Ising model on the lattice of A15 chains, with J₁, J₂ and h

The infinite lattice of A15 chains has sites (0,2,−1), (2,−1,0), (2,1,0), (0,2,1), (−1,0,2), (1,0,2), repeated with periods (4,0,0), (0,4,0) and (0,0,4), with metric R² = x² + y² + z². Each site has a spin σ = ±1, and H = Σ J σᵢσⱼ − Σ h σᵢ, counting each pair once, with couplings labelled by symmetry class.

class | R² | example | pairs per site
1 | 4 | (2,−1,0) to (2,1,0) | 1
2 | 6 | (2,1,0) to (0,2,1) | 4

Bound the ground-state energy per site, E₀, for (J₁, J₂, h) = (2, 1, 7), (5, 4, 20), (3, 1, 1) and (2, −1, 3).

With spatial averages M = ⟨σ⟩ and C = ⟨σᵢσⱼ⟩, the energy per site is E = J₁C₁ + 4J₂C₂ − hM. An inequality that holds in every state of a small cluster can be averaged over all the cluster's symmetry images. That makes it a linear constraint on these moments in any configuration, periodic or not. Below, a, b, c, … are the values on a cluster's sites, in order, and brackets give the classes of their pairs. Each step adds a constraint that the last optimum violates, and minimizes E again. The steps were picked from a wider search, with the final certificate known.

For (2, 1, 7), E = −7M + 2C₁ + 4C₂. Term by term, E ≥ −13 at the moments (M, C₁, C₂) = (1, −1, −1).
On the pair a (2,1,0), b (0,2,1) [in class 2], L₁ = ⟨(1−a)(1−b)⟩ = 1 − 2M + C₂ ≥ 0. It was −2 at the last optimum; now linear programming gives E ≥ −6 at (0, −1, −1).
On the triangle a (2,−1,0), b (2,1,0), c (1,0,2) [ab in class 1; ac, bc in 2], ⟨(a+b+c)²⟩ = 3 + 2C₁ + 4C₂ ≥ 1, as the sum is odd, so L₂ = 1 + C₁ + 2C₂ ≥ 0. It was −2; now E ≥ −11/2 at (1/2, −1, 0).
On (2,−1,0), (2,1,0) [in class 1], L₃ = ⟨(1−a)(1−b)⟩ = 1 − 2M + C₁ ≥ 0. It was −1; now E ≥ −13/3 at (1/3, −1/3, −1/3).
On the tetrahedron a (2,−1,0), b (2,1,0), c (1,0,2), d (3,0,2) [ab, cd in 1; ac, ad, bc, bd in 2], ⟨(a+b+c+d−1)²⟩ = 5 − 8M + 4C₁ + 8C₂ ≥ 1, so L₄ = 1 − 2M + C₁ + 2C₂ ≥ 0. It was −2/3; now E ≥ −7/2 at (1/2, 0, 0).
The certificate is E + 7/2 = (3/2)L₁ + (3/4)L₃ + (5/4)L₄, in which no term is negative. From above, a search of periodic cells suggests σ = −1 only at (1,0,−2), (−2,−1,0), (2,5,0), (0,2,1), (3,0,2), (0,−2,3), with periods (4,4,4), (4,−4,4), (−4,4,4) (24-site cell). Per cell 12 of 24 and 48 of 96 pairs are antiparallel, which matches the optimum, so E₀ = −7/2.
Relative to the ordering energy (a uniformly random configuration’s energy minus this one’s), 7/2, the gap went 271%, 71%, 57%, 24%, 0, and dropping one constraint reopens it to 43% (L₁), 43% (L₃) or 24% (L₄). For general couplings the multipliers are (h − 2J₁)/2 on L₁, (2J₁ − 8J₂ + h)/4 on L₃ and (2J₁ + 8J₂ − h)/4 on L₄. Varying h alone, the proof holds for 4 ≤ h ≤ 12. Below 4 the structure is beaten by σ = −1 only where x − y − z ≡ 1 mod 4 (6-site cell), with moments (0, −1, 0). Above 12 it is beaten by σ = +1 everywhere, with moments (1, 1, 1).

For (5, 4, 20), E = −20M + 5C₁ + 16C₂. With L₁ to L₄, E ≥ −11 at (0, 1, −1).
On (2,1,0), (0,2,1), (1,0,2) [all pairs in class 2], (a+b+c)² ≥ 1 gives L₅ = 1 + 3C₂ ≥ 0. It was −2; now E ≥ −31/3 at (1/3, 1/3, −1/3).
The certificate is E + 31/3 = 5L₁ + 5L₄ + (1/3)L₅. Take σ = −1 only where 2x + y + z ≡ 1, 3 mod 8 (12-site cell). Per cell 4 of 12 and 32 of 48 pairs are antiparallel, which matches the optimum, so E₀ = −31/3.
Relative to the ordering energy, 31/3, the gap went 6.5%, 0, and dropping one constraint reopens it to 45% (L₁), 32% (L₄) or 6.5% (L₅). As M = 1/3 − (1/2)L₁ + (1/6)L₅, any configuration within ε of E₀ has 1/3 − (1/10)ε ≤ M ≤ 1/3 + (1/2)ε.

For (3, 1, 1), E = −M + 3C₁ + 4C₂. With L₁ to L₅, E ≥ −3 at (0, −1, 0).
The certificate is E + 3 = (3/2)L₂ + (1/2)L₄ + (1 + C₁). Take σ = −1 only where x − y − z ≡ 1 mod 4 (6-site cell). Per cell 6 of 6 and 12 of 24 pairs are antiparallel, which matches the optimum, so E₀ = −3.
Relative to the ordering energy, 3, dropping one constraint reopens the gap to 33% (L₂). Dropping just L₄ costs nothing. For general couplings the multipliers are (4J₂ − h)/2 on L₂, h/2 on L₄ and J₁ − 2J₂ on (1 + C₁). Varying h alone, the proof holds for 0 ≤ h ≤ 4.

For (2, −1, 3), E = −3M + 2C₁ − 4C₂. With L₁ to L₅, E ≥ −6 at (0, −1, 1).
On the sites of L₂, (a+b−c)² ≥ 1 gives L₆ = 1 + C₁ − 2C₂ ≥ 0. It was −2; now E ≥ −5 at (1, 1, 1).
The certificate is E + 5 = (3/2)L₃ + (1/2)L₆ + 3(1 − C₂). Take σ = +1 everywhere. Per cell 0 of 6 and 0 of 24 pairs are antiparallel, which matches the optimum, so E₀ = −5.
Relative to the ordering energy, 5, the gap went 20%, 0, and dropping one constraint reopens it to 20% (L₆). Dropping just L₃ costs nothing. As M = 1 − (1/2)L₃ + (1/2)L₆ − (1 − C₂), and M ≤ 1 always, any configuration within ε of E₀ has 1 − (1/3)ε ≤ M ≤ 1.

The searches whose results were kept took 0.6 s.